A ladder of bounds on the lowest ¹Σ⁺, ³Σ⁺ and ³Π levels of Li₂He₂⁸⁺ (line with spacings R, 2R and R, R = 1 bohr)

Two electrons move in the continuum around fixed nuclei: Li(1), He(1), Li(2) and He(2) lie on a line in that order, with spacings R, 2R and R, where R = 1. In atomic units Ĥ = h₁ + h₂ + 1/r₁₂, with h = −∇²/2 − 3/r_Li(1) − 2/r_He(1) − 3/r_Li(2) − 2/r_He(2). Energies omit the nuclear repulsion, 2·6/1 + 6/2 + 4/3 + 9/3 + 6/4 ≈ 20.833. The point group is C∞v, of whose rotations about the z axis only multiples of 45° are used to sort the states. In each of the sectors ¹Σ⁺ (totally symmetric), ³Σ⁺ and ³Π (transforming like x), the levels are E₀ ≤ E₁ ≤ …, with each multiplet counted once. Enclose E₀.

Bounds are rounded outwards (lower ones and ρ down, upper ones up). Percentage gaps come from the printed numbers.

The simplest bound unites the centres. With the hydrogen-like g_A = −∇²/2 − 10/r_A, h = (3/10)g_Li(1) + (1/5)g_He(1) + (3/10)g_Li(2) + (1/5)g_He(2), so dropping the repulsion and filling each g's shells gives at least −100 for singlets (1s²) and −62.5 for triplets (1s 2s). The states of h below −2.49 are counted by the eigenvalues above 1 of its Birman–Schwinger kernel. Expanding that in 2024 Sturmians, with a bound on the rest, shows that eigenvalue number 24 is at most 0.991, so there are only 23: 9×σ + 5×π + 2×δ. Gaussian orbitals |i⟩ approximate those, and σ + 2×π more allow for correlation. Bounds on their residuals prove h ≥ Σ eᵢ|i⟩⟨i| − 2.49(1 − P), where P projects on all 28. These are the main ones used below, with their radius about the centre of charge, their mean inverse distance from each kind of centre (which shows where they sit) and their e:

orbital | √⟨r²⟩ | ⟨1/r_Li(1)⟩ | ⟨1/r_He(1)⟩ | ⟨1/r_Li(2)⟩ | ⟨1/r_He(2)⟩ | e
1σ | 1.32 | 0.33 | 0.49 | 2.94 | 1.13 | −8.601
2σ | 1.78 | 2.66 | 1.35 | 0.38 | 0.27 | −8.282
3σ | 1.37 | 1.33 | 1.84 | 0.54 | 0.42 | −6.218
4σ | 2.01 | 0.36 | 0.51 | 1.21 | 2.02 | −5.651
1π | 1.6 | 0.52 | 0.67 | 0.76 | 0.55 | −4.459
2π | 1.9 | 0.68 | 0.71 | 0.65 | 0.52 | −4.141

¹Σ⁺ has 10·11/2 (σ⊗σ) + 7·8/2 (π⊗π) + 2·3/2 (δ⊗δ) = 86 configurations. ³Σ⁺ has 10·9/2 (σ⊗σ) + 7·6/2 (π⊗π) + 2·1/2 (δ⊗δ) = 67 configurations. ³Π has 10·7 (σ⊗π) + 7·2 (π⊗δ) = 84 configurations. Without repulsion a configuration has its bare energy, the sum of its e. A state with an electron outside P is only known to lie above −8.601 − 2.49 = −11.091, a ceiling on every bound from these orbitals. Bazley's projection restores part of the repulsion: by Cauchy–Schwarz, 1/r₁₂ is at least the operator that is (Q r₁₂ Q)⁻¹ on a set Q of configurations and 0 elsewhere, so that replacement lowers every level.

Alone in Q, a configuration is lifted by 1/⟨r₁₂⟩, which is less than its true ⟨1/r₁₂⟩, while the others stay at their bare energies. The lowest few are:

sector | configuration | bare | ⟨r₁₂⟩ | bare + 1/⟨r₁₂⟩ | ⟨1/r₁₂⟩
¹Σ⁺ | (1σ)² | −8.601 − 8.601 = −17.202 | 0.7498 | −15.87 | 1.84
¹Σ⁺ | 1σ 2σ | −8.601 − 8.282 = −16.883 | 2.893 | −16.54 | 0.375
¹Σ⁺ | (2σ)² | −8.282 − 8.282 = −16.564 | 0.8162 | −15.34 | 1.69
¹Σ⁺ | 1σ 3σ | −8.601 − 6.218 = −14.819 | 2.218 | −14.37 | 0.545
³Σ⁺ | 1σ 2σ | −8.601 − 8.282 = −16.883 | 2.919 | −16.54 | 0.358
³Σ⁺ | 1σ 3σ | −8.601 − 6.218 = −14.819 | 2.253 | −14.38 | 0.508
³Σ⁺ | 2σ 3σ | −8.282 − 6.218 = −14.500 | 1.453 | −13.81 | 0.830
³Σ⁺ | 1σ 4σ | −8.601 − 5.651 = −14.252 | 1.338 | −13.50 | 0.885
³Π | 1σ 1π | −8.601 − 4.459 = −13.060 | 1.855 | −12.52 | 0.674
³Π | 1σ 2π | −8.601 − 4.141 = −12.742 | 2.240 | −12.30 | 0.583
³Π | 2σ 1π | −8.282 − 4.459 = −12.741 | 2.366 | −12.32 | 0.523
³Π | 2σ 2π | −8.282 − 4.141 = −12.423 | 2.171 | −11.96 | 0.629

With Q made of all configurations of the lowest orbitals (47 s in all), each sector's first two levels are bounded as follows:

orbitals | size of Q in ¹Σ⁺ | E₀ ≥ | E₁ ≥ | size of Q in ³Σ⁺ | E₀ ≥ | E₁ ≥ | size of Q in ³Π | E₀ ≥ | E₁ ≥
1 | 1 | −16.883 | −16.564 | 0 | −16.883 | −14.819 | 0 | −13.060 | −12.742
2 | 3 | −16.542 | −15.845 | 1 | −16.541 | −14.819 | 0 | −13.060 | −12.742
3 | 6 | −16.534 | −15.842 | 3 | −16.533 | −14.365 | 0 | −13.060 | −12.742
4 | 10 | −16.532 | −15.807 | 6 | −16.531 | −14.356 | 0 | −13.060 | −12.742
7 | 16 | −16.531 | −15.766 | 10 | −16.530 | −14.348 | 5 | −12.742 | −12.517
11 | 31 | −16.531 | −15.754 | 22 | −16.530 | −14.340 | 14 | −12.550 | −12.326
23 | 63 | −16.531 | −15.744 | 47 | −16.529 | −14.339 | 55 | −12.540 | −12.320
24 | 73 | −16.531 | −15.715 | 56 | −16.529 | −14.338 | 60 | −12.540 | −12.320
28 | 86 | −16.530 | −15.691 | 67 | −16.529 | −14.338 | 84 | −12.537 | −12.319

For a normalized ψ of K symmetrized correlated Gaussians, λ = ⟨Ĥ⟩ is an upper bound and r = (Ĥ − λ)ψ is the residual. If λ < ρ ≤ E₁, then (Ĥ − E₀)(Ĥ − ρ) ≥ 0, which gives Temple's E₀ ≥ λ − ‖r‖²/(ρ − λ). Even with half its kinetic energy, h is certified to stay above −16.6. So with T the electrons' kinetic energy and any s > 0, Ĥ + c ≥ (T + s)/2 for c = 33.2 + s/2. Dividing the product by Ĥ + c discounts the residual's short wavelengths, and gives the weighted bound E₀ ≥ λ − μ(ρ + c)/(ρ − λ) for a certified μ ≥ 2⟨r|(T + s)⁻¹|r⟩. Both norms are rounded up far enough to cover the rounding of λ.

¹Σ⁺ has ρ = −15.691, s = 5 and c = 35.7:

K | λ | ‖r‖² | μ | Temple's bound | weighted bound | seconds
4 | −16.139 | 39.2 | 0.493 | −103.7 | −38.158 | 0.2
8 | −16.366 | 31.7 | 0.202 | −63.4 | −22.354 | 0.4
16 | −16.447 | 19.6 | 0.0583 | −42.4 | −17.991 | 0.9
32 | −16.469 | 9.47 | 0.0120 | −28.7 | −16.778 | 1.7
64 | −16.4746 | 4.28 | 0.00185 | −21.94 | −16.5219 | 4.2
128 | −16.47529 | 1.99 | 0.000231 | −19.02 | −16.48119 | 11
256 | −16.475378 | 0.682 | 1.91×10⁻⁵ | −17.345 | −16.475866 | 39

In the last row ρ − λ = 0.784378, so the weighted bound subtracts 1.91×10⁻⁵·20.009/0.784378 ≤ 0.000488.

³Σ⁺ has ρ = −14.338, s = 10 and c = 38.2:

K | λ | ‖r‖² | μ | Temple's bound | weighted bound | seconds
4 | −16.139 | 39.2 | 0.438 | −38.0 | −21.943 | 0.1
8 | −16.366 | 31.7 | 0.185 | −32.0 | −18.543 | 0.2
16 | −16.447 | 19.5 | 0.0527 | −25.70 | −17.044 | 0.5
32 | −16.469 | 10.1 | 0.0109 | −21.21 | −16.592 | 1.1
64 | −16.4736 | 3.95 | 0.00133 | −18.33 | −16.4885 | 3.1
128 | −16.47418 | 1.66 | 0.000135 | −17.252 | −16.47569 | 9.6
256 | −16.474237 | 0.755 | 1.21×10⁻⁵ | −16.828 | −16.474373 | 38

In the last row ρ − λ = 2.136237, so the weighted bound subtracts 1.21×10⁻⁵·23.862/2.136237 ≤ 0.000136.

³Π has ρ = −12.319, s = 10 and c = 38.2 (its Gaussians also reach ³Φ, which Bazley's bound puts above −11.091):

K | λ | ‖r‖² | μ | Temple's bound | weighted bound | seconds
4 | −12.319 | 16.7 | 0.155 | no bound | no bound | 0.3
8 | −12.422 | 11.5 | 0.0677 | −124.1 | −29.434 | 0.7
16 | −12.475 | 8.29 | 0.0335 | −65.7 | −18.033 | 1.4
32 | −12.492 | 4.91 | 0.00799 | −40.9 | −13.688 | 3.2
64 | −12.496 | 2.75 | 0.00225 | −28.1 | −12.825 | 7.0
128 | −12.4972 | 1.27 | 0.000431 | −19.63 | −12.5598 | 21
256 | −12.4974 | 0.556 | 0.000106 | −15.62 | −12.5128 | 69

In the last row ρ − λ = 0.1784, so the weighted bound subtracts 0.000106·25.881/0.1784 ≤ 0.0154.

Here are the lower bounds together. In brackets is each one's gap to the best upper bound, relative to the ionization energy (the ion's ground energy, from a separate trial function, less this level's upper bound: −8.569 + 16.475 = 7.906 for ¹Σ⁺, −8.569 + 16.474 = 7.905 for ³Σ⁺, −8.569 + 12.497 = 3.928 for ³Π).

method | ¹Σ⁺ | ³Σ⁺ | ³Π
united centres | −100 (1056%) | −62.5 (582%) | −62.5 (1273%)
bare | −17.202 (9.2%) | −16.883 (5.2%) | −13.060 (14%)
Bazley, one configuration | −16.883 (5.2%) | −16.541 (0.84%) | −12.742 (6.2%)
Bazley, 28 orbitals | −16.530 (0.69%) | −16.529 (0.69%) | −12.537 (1.0%)
Temple | −17.345 (11%) | −16.828 (4.5%) | −15.62 (79%)
weighted | −16.475866 (0.0062%) | −16.474373 (0.0017%) | −12.5128 (0.39%)
E₀ ∈ | [−16.475866, −16.475378] | [−16.474373, −16.474237] | [−12.5128, −12.4974]

³Σ⁺ − ¹Σ⁺ is in [0.001005, 0.001629], and the first row whose bound on ³Σ⁺ proves that order is "weighted". ³Π − ¹Σ⁺ is in [3.962578, 3.978466], and the first row whose bound on ³Π proves that order is "bare". Adding at least 20.833 for the centres puts ¹Σ⁺ above 4.357, at least 13.357 above separated ground-state Li²⁺ + Li²⁺ + He²⁺ + He²⁺ (−9/2 − 9/2 = −9). Adding at least 20.833 for the centres puts ³Σ⁺ above 4.358, at least 13.358 above separated ground-state Li²⁺ + Li²⁺ + He²⁺ + He²⁺. The lowest triplet is ³Σ⁺, as the same methods give ³Π ≥ −12.5128, ³Δ ≥ −11.205 and at least −11.091 in every other sector. The last trial functions have these means, which are not bounds (Σ runs over the electrons, and equivalent centres are averaged):

state | kinetic energy | r₁₂ | 1/r₁₂ | Σ1/r_Li(1) | Σ1/r_He(1) | Σ1/r_Li(2) | Σ1/r_He(2)
¹Σ⁺ | 8.553 | 2.95 | 0.354 | 3.026 | 1.811 | 3.281 | 1.422
³Σ⁺ | 8.566 | 2.95 | 0.353 | 3.030 | 1.809 | 3.281 | 1.422
³Π | 6.231 | 2.60 | 0.436 | 1.135 | 1.358 | 3.358 | 1.485